A static Holstein distortion of the Hubbard model on a chain with triangles, hexagons and eight sites per cell at n = 7/4

Spin-½ electrons move on an infinite one-dimensional lattice with sites A, B, C, D, E, F, G and L in each cell. Each cell's bonds, with the far end's cell offset in brackets, are of four types:
  α: A–B, B–E, E–F, F–A(1)
  β: A–D, E–L
  γ: B–F, F–B(1)
  δ: C–D, D–G, G–L, L–C(1)
Coordination numbers are 3 for A, D, E and L, 4 for B and F, and 2 for C and G.

  H = −Σ_bonds t T_ij + Σ_sites U d_i,

with T_ij = Σ_σ (c†_iσ c_jσ + h.c.), n_i = n_i↑ + n_i↓ and d_i = n_i↑ n_i↓. Here t = 1 and U = 12. There are n = 7/4 electrons per site, or 14 per cell, and e is the ground-state energy per site. A static distortion adds u n_i to H on D, and subtracts it on L, at an elastic cost Ku² per site, with |u| ≤ 4. For which K does the minimum of Φ = e(u) + Ku² provably lie at u ≠ 0, and where?

Bounds on e, Φ and |u| are rounded outwards (lower ones down, upper ones up), and the limits on K down; a tiny safety margin can shift even round values. Gaps come from the printed numbers.

Lower bounds come from Anderson's argument. In a symmetry-averaged state equivalent terms have equal means, so one cell of H − μ Σ n_i has the same mean as any cluster operator h with the same total coefficient for each type of term. That mean is at least the lowest level of h over all particle numbers, or the sum of these if several clusters share h. The equivalent sites are A ~ E, B ~ F, C ~ G and D ~ L. At u ≠ 0 only the symmetries that keep the distortion count, so some types split. The coefficients are optimized on the sites B0 E0 F0 A1 B1 (I) and A0 D0 E0 G0 L0 (II), and then on A0 B0 D0 E0 F0 G0 L0 and B0 E0 F0 A1 B1 E1 F1, there with T_ij and S_i·S_j allowed on further pairs (S_i the spin at i), in 3 s a point. Sites are named by position, so B1 is site B of cell 1. Upper bounds are from matrix-product states of bond dimension up to 56. The gap between the two is given relative to the energy 0.520 that the undistorted trial state gains over uncorrelated sites, filled at random so as to minimize just the on-site terms. At u = 0 these have energy 9.000.

At u = 0, with sites numbered from 1 as listed, the coefficients on five sites, at μ = 14, round to
  h on I = −2(T_12 + T_45)/2 − 2(T_23 + T_34)/2 − 2(T_13 + T_35)/2 + 12(d_2 + d_4)/2 + 16.33(d_1 + d_5)/2 + 7.67 d_3 − 14(n_2 + n_4)/2 − 18.33(n_1 + n_5)/2 − 9.67 n_3.
  h on II = −2(T_12 + T_35)/2 − 4(T_24 + T_45)/2 + 12(d_1 + d_3)/2 + 24 d_4 + 24(d_2 + d_5)/2 − 14(n_1 + n_3)/2 − 28 n_4 − 28(n_2 + n_5)/2.
With 0, 1, 2, … electrons the lowest levels are about 0.00, −11.51, −21.84, −30.66, −38.02, −43.74, −46.52, −48.000, −48.000, −48.000, −48.000 on I; 0.00, −28.55, −44.21, −57.79, −65.29, −72.33, −77.09, −79.11, −80.23, −80.470, −80.00 on II. The proved minima give e ≥ [−48.0001 − 80.4700 + 14 × 14]/8 ≥ 8.441.

At u = 2, the coefficients on five sites, at μ = 13.71, round to
  h on I = −1.02 T_34 − 0.98 T_45 − 0.99 T_12 − 1.01 T_23 − T_13 − T_35 + 5.33 d_4 + 8.16 d_1 + 7.69 d_3 + 8.15 d_5 + 5.74 d_2 − 6.47 n_4 − 8.98 n_1 − 9.45 n_3 − 8.99 n_5 − 6.98 n_2.
  h on II = −T_12 − 2 T_24 − T_35 − 2 T_45 + 6.67 d_1 + 24 d_4 + 12 d_2 + 6.26 d_3 + 12 d_5 − 11.71 n_2 − 15.71 n_5 − 7.24 n_1 − 27.42 n_4 − 6.73 n_3.
The levels are about 0.00, −11.31, −21.43, −30.05, −37.18, −42.65, −45.35, −46.78, −46.866, −46.870, −46.67 on I; 0.00, −27.99, −44.53, −56.69, −64.21, −71.24, −75.83, −77.84, −78.359, −78.361, −76.69 on II. The proved minima give e ≥ [−46.8699 − 78.3614 + 13.71 × 14]/8 ≥ 8.338.

The table's other lower bounds, including all those on 7 sites, come from separate certificates that are not shown. Unless stated otherwise, what follows uses the better lower bound in each row.
u | lower bound, 5 sites | lower bound, 7 sites | upper bound | gap
0 | 8.441 | 8.451 | 8.480 | 5.6%
0.25 | 8.438 | 8.448 | – | –
0.5 | 8.432 | 8.441 | 8.473 | 6.2%
1 | 8.409 | 8.418 | 8.454 | 6.9%
1.5 | 8.377 | 8.386 | 8.425 | 7.5%
2 | 8.338 | 8.347 | 8.388 | 7.9%
2.5 | 8.295 | 8.304 | 8.345 | 7.9%
3 | 8.249 | 8.257 | 8.298 | 7.9%
4 | 8.149 | 8.157 | – | –

The lattice distorts if some trial state has Φ below the lower bound at u = 0:
  u = 0.5: 8.473 is too high
  u = 1: 8.454 is too high
  u = 1.5: (8.451 − 8.425)/1.5² proves it for K < 0.011
  u = 2: (8.451 − 8.388)/2² proves it for K < 0.015
  u = 2.5: (8.451 − 8.345)/2.5² proves it for K < 0.016
  u = 3: (8.451 − 8.298)/3² proves it for K < 0.017
So u ≠ 0 for every K < 0.017. The bound from five sites would reach K < 0.015. If the trial energy at u = 0 were exact, the limit would be 0.028.

A symmetry reverses u, and e is concave in u since H is linear in it. So between grid points e lies above the chords of the lower bounds. At K = 0.014 the best trial state has Φ ≤ 8.298 + 0.014 × 3² ≤ 8.424.
range of u | slope of the chord | Φ is at least | verdict
0 to 0.25 | −0.012 | 8.448 | excluded
0.25 to 0.5 | −0.028 | 8.444 | excluded
0.5 to 1 | −0.046 | 8.432 | excluded
1 to 1.5 | −0.064 | 8.417 | possible
1.5 to 2 | −0.078 | 8.403 | possible
2 to 2.5 | −0.086 | 8.391 | possible
2.5 to 3 | −0.094 | 8.383 | possible
3 to 4 | −0.1 | 8.378 | possible
Solving for the crossings, and rounding outwards, leaves 1.24 ≤ |u| ≤ 4.

At K = 0.0094, u = 3 gives Φ ≤ 8.383, which leaves 2.03 ≤ |u| ≤ 4. At K = 0.03, u = 0 gives Φ ≤ 8.480, which leaves |u| ≤ 2.31. At K = 0.09, u = 0 gives Φ ≤ 8.480, which leaves |u| ≤ 0.75.